Sums of squares for a spin-½ chain with XIX, XZ, ZX and Z terms

Each site n ∈ ℤ has a spin ½, with Pauli matrices Xₙ, Yₙ, Zₙ, and

H = Σₙ [XₙXₙ₊₂ − 0.5 (XₙZₙ₊₁ + ZₙXₙ₊₁) + 0.5 Zₙ].

Bound the ground-state energy per site, e, by writing H as a constant plus squares.

Bounds are rounded outwards (lower ones down, upper ones up), but values after ≈ are rounded to the nearest. Gaps come from the printed numbers.

Term by term, e ≥ −2.5. Anticommuting terms do better, with a term shared among its translates where that helps: (X₁X₃ + 0.5Z₁)² = 1.25, (−0.25X₁Z₂ − 0.25X₂Z₃)² = 0.125 and (−0.25Z₁X₂ − 0.25Z₂X₃)² = 0.125, so e ≥ −√1.25 − √0.125 − √0.125 ≥ −1.826.

A square A†A has a nonnegative mean, and a Pauli string's lies in [−1, 1]. Write ≃ for equality once summed over translates.
A = 10 + 3X₂ + 5Z₂ − 5X₁Z₂ − 5Z₂X₃ + 7X₂X₄ has A†A = 233 − 50X₁ + 60X₂ + 100Z₂ − 50X₃ + 42X₄ − 100X₁Z₂ − 100Z₂X₃ + 50X₁X₃ + 140X₂X₄ ≃ 233 + 2X₁ + 100Z₁ − 100X₁Z₂ − 100Z₁X₂ + 190X₁X₃.
The summand of H is then ≃ 0.005 A†A − 1.165 − 0.01 X₁ + 0.05 X₁X₃, so e ≥ −1.165 − 0.01 − 0.05 = −1.225.

A better choice:
B = 3 + 3Z₃ − 3Y₁Y₃ + 3Z₁Z₃ + 2X₃X₅ has B†B = 40 + 18Z₁ + 18Z₃ + 18X₁X₃ − 18Y₁Y₃ + 18Z₁Z₃ + 12X₃X₅ ≃ 40 + 36Z₁ + 30X₁X₃ − 18Y₁Y₃ + 18Z₁Z₃.
C = 2 − 2X₁Z₂ − 2Z₂X₃ + 2X₁X₃ + Y₁Y₃ − Z₁Z₃ has C†C = 18 − 16X₁Z₂ − 16Z₂X₃ + 18X₁X₃ + 8Y₁Y₃ − 8Z₁Z₃ ≃ 18 − 16X₁Z₂ − 16Z₁X₂ + 18X₁X₃ + 8Y₁Y₃ − 8Z₁Z₃.
The summand of H is then ≃ (1/72) B†B + (1/32) C†C − 161/144 + (1/48) X₁X₃, so e ≥ −161/144 − 1/48 = −41/36 ≈ −1.1389.

A better choice:
D = 4 − 3X₁Z₂ − 3Z₂X₃ + 4X₁X₃ + 2Y₁Y₃ − 2Z₁Z₃ has D†D = 58 − 48X₁Z₂ − 48Z₂X₃ + 58X₁X₃ + 32Y₁Y₃ − 32Z₁Z₃ ≃ 58 − 48X₁Z₂ − 48Z₁X₂ + 58X₁X₃ + 32Y₁Y₃ − 32Z₁Z₃.
E = 7 + 4Z₃ − Z₂X₃ + 6X₁X₃ − 4iY₁X₃ − 5Y₁Y₃ + 5Z₁Z₃ has E†E = 168 + 88Z₁ + 96Z₃ − 12X₁Z₂ − 14Z₂X₃ + 134X₁X₃ − 98Y₁Y₃ + 130Z₁Z₃ ≃ 168 + 184Z₁ − 12X₁Z₂ − 14Z₁X₂ + 134X₁X₃ − 98Y₁Y₃ + 130Z₁Z₃.
F = 10 + 5Z₃ − X₃Z₄ − iY₁X₃ − 6Y₁Y₃ + 2Z₁Z₃ + 8X₃X₅ has F†F = 231 + 20Z₁ + 112Z₃ − 20X₃Z₄ − 16Z₄X₅ + 24X₁X₃ − 110Y₁Y₃ + 40Z₁Z₃ + 160X₃X₅ ≃ 231 + 132Z₁ − 20X₁Z₂ − 16Z₁X₂ + 184X₁X₃ − 110Y₁Y₃ + 40Z₁Z₃.
The summand of H is then ≃ 0.0095 D†D + 0.00206 E†E + 0.00092 F†F − 1.1096 − 0.00048 Z₁ − 0.00088 X₁Z₂ − 0.00044 Z₁X₂ + 0.00368 X₁X₃ − 0.00092 Y₁Y₃ − 0.0006 Z₁Z₃, so e ≥ −1.1166, after subtracting the sizes of the leftover strings.

Matrix-product states of bond dimension χ give e ≤ −1.0687 (χ = 2) and −1.0696 (χ = 4 to 32). From its unrounded means, the best has ⟨D†D⟩ = 1.3, ⟨E†E⟩ = 3.95 and ⟨F†F⟩ = 24.75. With their weights these contribute 0.0124 + 0.0081 + 0.0228 = 0.0433 to its excess of about 0.0470 over −1.1166, and the leftover strings the rest. The best product state found has −1.06348, which puts the correlation energy at about 0.00612. Gaps to −1.0696 below are fractions of that.

A semidefinite program finds the best squares built from all strings, of limited length, in a window of sites, with leftover terms of H bounded by their size:

most factors | most sites spanned | window | strings | e ≥ | gap | time
1 | 1 | 4 | 13 | −1.239 | 28× | 0.01 s
1 | 1 | 12 | 37 | −1.205 | 22× | 0.02 s
2 | 2 | 4 | 40 | −1.164 | 15× | 0.02 s
2 | 2 | 10 | 112 | −1.113 | 709% | 0.3 s
2 | 3 | 6 | 100 | −1.088 | 301% | 0.2 s
3 | 3 | 4 | 112 | −1.136 | 11× | 0.1 s
3 | 3 | 6 | 208 | −1.086 | 268% | 2 s
2 | 3 | 10 | 184 | −1.07591 | 103% | 3 s

So −1.07591 ≤ e ≤ −1.0696. The lower bound comes from the row (2, 3, 10), by a separate certificate that is not printed. The row (2, 3, 6) falls from −1.088 to −1.090 when the squares may not use XₙXₙ₊₂ anywhere, −1.090 without Yₙ, −1.089 without Xₙ, −1.089 without XₙXₙ₊₁, −1.089 without Zₙ, −1.089 without XₙYₙ₊₂, −1.089 without YₙXₙ₊₂ and −1.089 without the identity. Other strings, which it uses no more than these, were not tested.

uncertified mean | best row's optimum | trial state
XₙXₙ₊₂ | −0.882 | −0.909
XₙZₙ₊₁ | 0.027 | 0.015
ZₙXₙ₊₁ | 0.027 | 0.015
Zₙ | −0.334 | −0.291
YₙYₙ₊₂ | 0.116 | 0.045
ZₙZₙ₊₂ | 0.212 | 0.124